A particle on a graph of five sites and five bonds with two leads

A particle hops with amplitude −1 along the bonds 1–2, 1–3, 2–3, 3–4, 4–5, and along semi-infinite chains: two at site 4. The graph's sites have energies ε, and the chains' sites 0. Is the bottom of the spectrum, E₀, a bound state below the band edge −2?
  (a) ε = (−1, 1, 0, 0, 1)
  (b) ε = (1, 0, 0, 0, 1)
  (c) ε = (2, 3, 0, 0, 1)
  (d) ε = (−1, 0, 1, 1, 1)

Bounds are rounded outwards (lower ones down, upper ones up). Percentages come from the rounded numbers as printed.

(a) No hopping is positive, so for any positive ψ, H minus the ratios Hψ/ψ is a sum of squares. The least ratio is therefore a lower bound, even if ψ is not normalizable. Let ψ change by a factor x with each step out along a chain, where the ratio is then −x − 1/x. With x = 1/2 and ψ = (18, 10, 17, 14, 4), Hψ on the graph is
  −18 − 10 − 17 = −45, 10 − 18 − 17 = −25, −18 − 10 − 14 = −42, −17 − 4 − 14 = −35, 4 − 14 = −10
The least ratio is −5/2 there and −5/2 outside, so E₀ ≥ −5/2 = −2.5.

For an upper bound, take x = 1/2 and ψ = (9, 5, 8, 7, 2). A chain at site i has the amplitudes ψᵢx, ψᵢx², …, which add ψᵢ²x²/(1 − x²) to the squared norm and −2ψᵢ²x/(1 − x²) to the energy. Over the chains Σψᵢ² = 98, so ⟨H⟩ = [−2(45 + 72 + 40 + 56 + 14) − 81 + 25 + 4 − 98·(4/3)]/[223 + 98·(1/3)] = −1910/767 ≤ −2.4902. As that is below −2, the particle binds.

Hence −2.5 ≤ E₀ ≤ −2.4902, a gap of 2.0% of the trial state's binding energy (2.4902 − 2 = 0.4902). Numerically (uncertified) E₀ ≈ −2.49201, so the lower bound has 82% of the slack.

(b) With x = 4/7 and ψ = (10, 13, 20, 23, 7), Hψ is
  10 − 13 − 20 = −23, −10 − 20 = −30, −10 − 13 − 23 = −46, −20 − 7 − 184/7 = −373/7, 7 − 23 = −16
The least ratio is −373/161 there and −65/28 outside, so E₀ ≥ −65/28 ≥ −2.3215.

For an upper bound, take x = 4/7 and ψ = (3, 4, 6, 7, 2). Over the chains Σψᵢ² = 98, so ⟨H⟩ = [−2(12 + 18 + 24 + 42 + 14) + 9 + 4 − 98·(56/33)]/[114 + 98·(16/33)] ≤ −2.3112. As that is below −2, the particle binds.

Hence −2.3215 ≤ E₀ ≤ −2.3112, a gap of 3.3% of the trial state's binding energy (2.3112 − 2 = 0.3112). Numerically E₀ ≈ −2.3117, so the lower bound has 95% of the slack.

(c) With x = 7/11 and ψ = (6, 5, 18, 29, 9), Hψ is
  12 − 5 − 18 = −11, 15 − 6 − 18 = −9, −6 − 5 − 29 = −40, −18 − 9 − 406/11 = −703/11, 9 − 29 = −20
The least ratio is −20/9 there and −170/77 outside, so E₀ ≥ −20/9 ≥ −2.2223.

For an upper bound, take x = 2/3 and ψ = (1, 1, 4, 7, 2). Over the chains Σψᵢ² = 98, so ⟨H⟩ = [−2(1 + 4 + 4 + 28 + 14) + 2 + 3 + 4 − 98·(12/5)]/[71 + 98·(4/5)] = −547/249 ≤ −2.1967. As that is below −2, the particle binds.

Hence −2.2223 ≤ E₀ ≤ −2.1967, a gap of 13% of the trial state's binding energy (2.1967 − 2 = 0.1967). Numerically E₀ ≈ −2.2003, so the lower bound has 86% of the slack.

(d) With x = 3/5 and ψ = (24, 17, 15, 9, 3), Hψ is
  −24 − 17 − 15 = −56, −24 − 15 = −39, 15 − 24 − 17 − 9 = −35, 9 − 15 − 3 − 54/5 = −99/5, 3 − 9 = −6
The least ratio is −7/3 there and −34/15 outside, so E₀ ≥ −7/3 ≥ −2.3334.

For an upper bound, take x = 4/7 and ψ = (8, 6, 5, 3, 1). Over the chains Σψᵢ² = 18, so ⟨H⟩ = [−2(48 + 40 + 30 + 15 + 3) − 64 + 25 + 9 + 1 − 18·(56/33)]/[135 + 18·(16/33)] = −3647/1581 ≤ −2.3067. As that is below −2, the particle binds.

Hence −2.3334 ≤ E₀ ≤ −2.3067, a gap of 8.7% of the trial state's binding energy (2.3067 − 2 = 0.3067). Numerically E₀ ≈ −2.3106, so the lower bound has 85% of the slack.